Magnetization steps of spins 3/2 on a 12-site fragment of the kagome lattice

All 12 sites have spin s = 3/2. H = Σ J Sᵢ·Sⱼ over 16 bonds:
J = 1 on 1–2, 1–3, 2–3, 3–4, 3–5, 4–5, 4–6, 5–7, 6–8, 7–9, 8–9, 8–10, 9–10, 10–11, 10–12, 11–12
Bound the lowest energy E(S) of each total spin. With M the total Sᶻ, which M are provably the ground state's in H − hM?

Bounds on E(S) are rounded outwards (lower ones down, upper ones up), and the largest ε is rounded up. Gaps, steps and percentages come from the printed numbers.

The polarized state has E(18) = 16×2.25 = 36. A magnon Σ uᵢS⁻ᵢ lowers this by ε if εuᵢ = Σⱼ J sⱼ(uᵢ − uⱼ). Here Σⱼ J sⱼ is 3 on {1,2,6,7,11,12}, 6 on {3,10} and 4.5 on {4,5,8,9}, which leads to ε(ε − 9/2)³(ε − 6)(ε² − 9ε + 9)(ε² − 9ε + 27/2)(ε³ − (21/2)ε² + (45/2)ε − 27/4) = 0. The largest ε is the top root of ε² − 9ε + 9, just under 7.8542. With each spin split into 2s spins 1/2, magnons are bosons whose hard cores and SᶻSᶻ repulsion (J > 0) only raise the energy, so E(18 − k) ≥ 36 − 7.8542k, and ε is the saturation field.

For S = 16, split H − (63/8)M into solvable pieces, whose minima add up to a lower bound. S(A) sums the spins on the sites A, and a ⊗ b → c gives the sizes of two spins and of their sum. M′ is a piece's own M:
  (1/2) S₁·S₂ − (21/8)M′ is least at 3/2 ⊗ 3/2 → 3: (1/2)×(9/4) − (21/8)×3 = −27/4; likewise S₁₁·S₁₂
  (7/8) S₄·S₆ − (21/8)M′ is least at 3/2 ⊗ 3/2 → 2: (7/8)×(−3/4) − (21/8)×2 = −189/32; likewise S₅·S₇, S₆·S₈ and S₇·S₉
  (1/4) S₃·S(1,2,4) − (3/2)M′ is least at 3/2 ⊗ 9/2 → 5: (1/4)×(3/4) − (3/2)×5 = −117/16; likewise S₃·S(1,2,5), S₁₀·S(8,11,12) and S₁₀·S(9,11,12)
  (1/8) S₄·S(5,6) − (9/16)M′ is least at 3/2 ⊗ 3 → 7/2: (1/8)×0 − (9/16)×(7/2) = −63/32; likewise S₅·S(4,7), S₈·S(6,9) and S₉·S(7,8)
  (1/4) S(1,2,3)² − (9/4)M′ is least at spin 7/2: (1/4)×(63/4) − (9/4)×(7/2) = −63/16; likewise S(10,11,12)²
  (3/8) S(3,4,5)² − (21/8)M′ is least at spin 5/2: (3/8)×(35/4) − (21/8)×(5/2) = −105/32; likewise S(8,9,10)²
Bonds in several pieces get their full J: 2×1/2 = 1 on 1–2; 1/2 + 2×1/4 = 1 on 1–3; 3/4 + 1/4 = 1 on 3–4; 3/4 + 2×1/8 = 1 on 4–5; 7/8 + 1/8 = 1 on 4–6 (and bonds equivalent by symmetry). The pieces' fields total 21/8 + 9/4 + 2×3/2 = 63/8 on 1, 2, 3, 10, 11, 12; 2×21/8 + 3/2 + 2×9/16 = 63/8 on 4, 5, 8, 9; 2×21/8 + 2×9/16 = 51/8 on 6, 7. The field missing on single spins costs at most 2×(3/2)×(3/2) = 9/2. Subtract the squares' s(s+1) terms, 225/16. The sum is −2×27/4 − 4×189/32 − 4×117/16 − 4×63/32 − 2×63/16 − 2×105/32 − 9/2 − 225/16 = −429/4, so at M = S, E(S) ≥ −429/4 + (63/8)S.

A moment bound minimizes ⟨H⟩ requiring only ⟨O†O⟩ ≥ 0 for spin polynomials O of a given degree (at degree 3, scalars and vectors on connected sites), and that S² acts as S(S+1) in the moments used. From degree 2 it also uses two facts about a sector's lowest state: ⟨[H, Sᵢ·Sⱼ×Sₖ]⟩ = 0, and ⟨[O, [H, O]]⟩ ≥ 0 for O = Σ c Sᵢ·Sⱼ. At S = 16 the sizes are 17 (<0.1 s), 366 (0.3 s) and 1017 (1 s) moments. Certified bounds on E(S), with the pieces retuned for each S:
S | multiplets | magnons ≥ | pieces ≥ | degree 1 ≥ | degree 2 ≥ | degree 3 ≥ | trial ≤
17 | 11 | 28.145 | 27.375 | 10.706 | 27.882 | 28.144 | 28.146
16 | 66 | 20.291 | 18.750 | 4.055 | 20.285 | 20.422 | 20.438
15 | 286 | 12.437 | 11.350 | −2.046 | 13.215 | 13.400 | 13.578
14 | 989 | 4.583 | 4.400 | −7.646 | 6.680 | 6.916 | 6.987
13 | 2871 | −3.271 | −1.620 | −12.750 | 0.689 | 0.976 | 1.185
12 | 7216 | −11.126 | −7.500 | −17.366 | −4.744 | −4.410 | −4.241
11 | 16,016 | −18.980 | −13.000 | −21.505 | −9.608 | −9.236 | −8.838
10 | 31,812 | −26.834 | −17.143 | −25.181 | −13.905 | −13.511 | −13.217
9 | 57,068 | −34.688 | −21.115 | −28.333 | −17.639 | −17.242 | −16.913
8 | 93,016 | −42.542 | −25.000 | −30.829 | −20.805 | −20.431 | −20.202
7 | 138,216 | −50.397 | −27.500 | −32.722 | −23.397 | −23.059 | −22.832
6 | 187,396 | −58.251 | −30.000 | −34.293 | −25.480 | −25.120 | −24.928
5 | 231,308 | −66.105 | −31.500 | −35.555 | −27.164 | −26.810 | −26.404
4 | 258,192 | −73.959 | −33.000 | −36.505 | −28.499 | −28.161 | −27.883
3 | 256,816 | −81.813 | −33.000 | −37.140 | −29.511 | −29.186 | −28.967
2 | 220,286 | −89.668 | −33.000 | −37.460 | −30.209 | −29.892 | −29.392
1 | 149,226 | −97.522 | −33.000 | −37.459 | −30.596 | −30.284 | −29.848
0 | 52,844 | −105.376 | −33.000 | −36.927 | −30.653 | −30.363 | −30.049

Relative to the spectrum's width, about 36 + 30.049 = 66.049, the worst gaps to the trial energies are 114% for magnons (at S = 0), 7.7% for pieces (at S = 4), 26% for degree 1 (at S = 17), 1.2% for degree 2 (at S = 2) and 0.76% for degree 3 (at S = 2).

M = S is lowest wherever its trial energy − hS is below the lower bound − hS′ of every other spin S′. That proves these steps below saturation:
  M = 7 between h = −22.832 + 25.12 = 2.288 and −20.431 + 22.832 = 2.401
  M = 8 between h = −20.202 + 23.059 = 2.857 and −17.242 + 20.202 = 2.96
  M = 12 between h = −4.241 + 9.236 = 4.995 and 0.976 + 4.241 = 5.217
  M = 13 between h = 1.185 + 4.41 = 5.595 and 6.916 − 1.185 = 5.731
  M = 14 between h = 6.987 − 0.976 = 6.011 and 13.4 − 6.987 = 6.413
  M = 15 between h = 13.578 − 6.916 = 6.662 and 20.422 − 13.578 = 6.844
  M = 16 between h = 20.438 − 13.4 = 7.038 and 28.145 − 20.438 = 7.707
  M = 17 between h = 28.146 − 20.422 = 7.724 and 36 − 28.146 = 7.854
The widest of these, at 8/9 of the full M, spans 8.5% of the saturation field. The table leaves M = 0, 1, 2, 3, 4, 5, 6, 9, 10 and 11 undecided.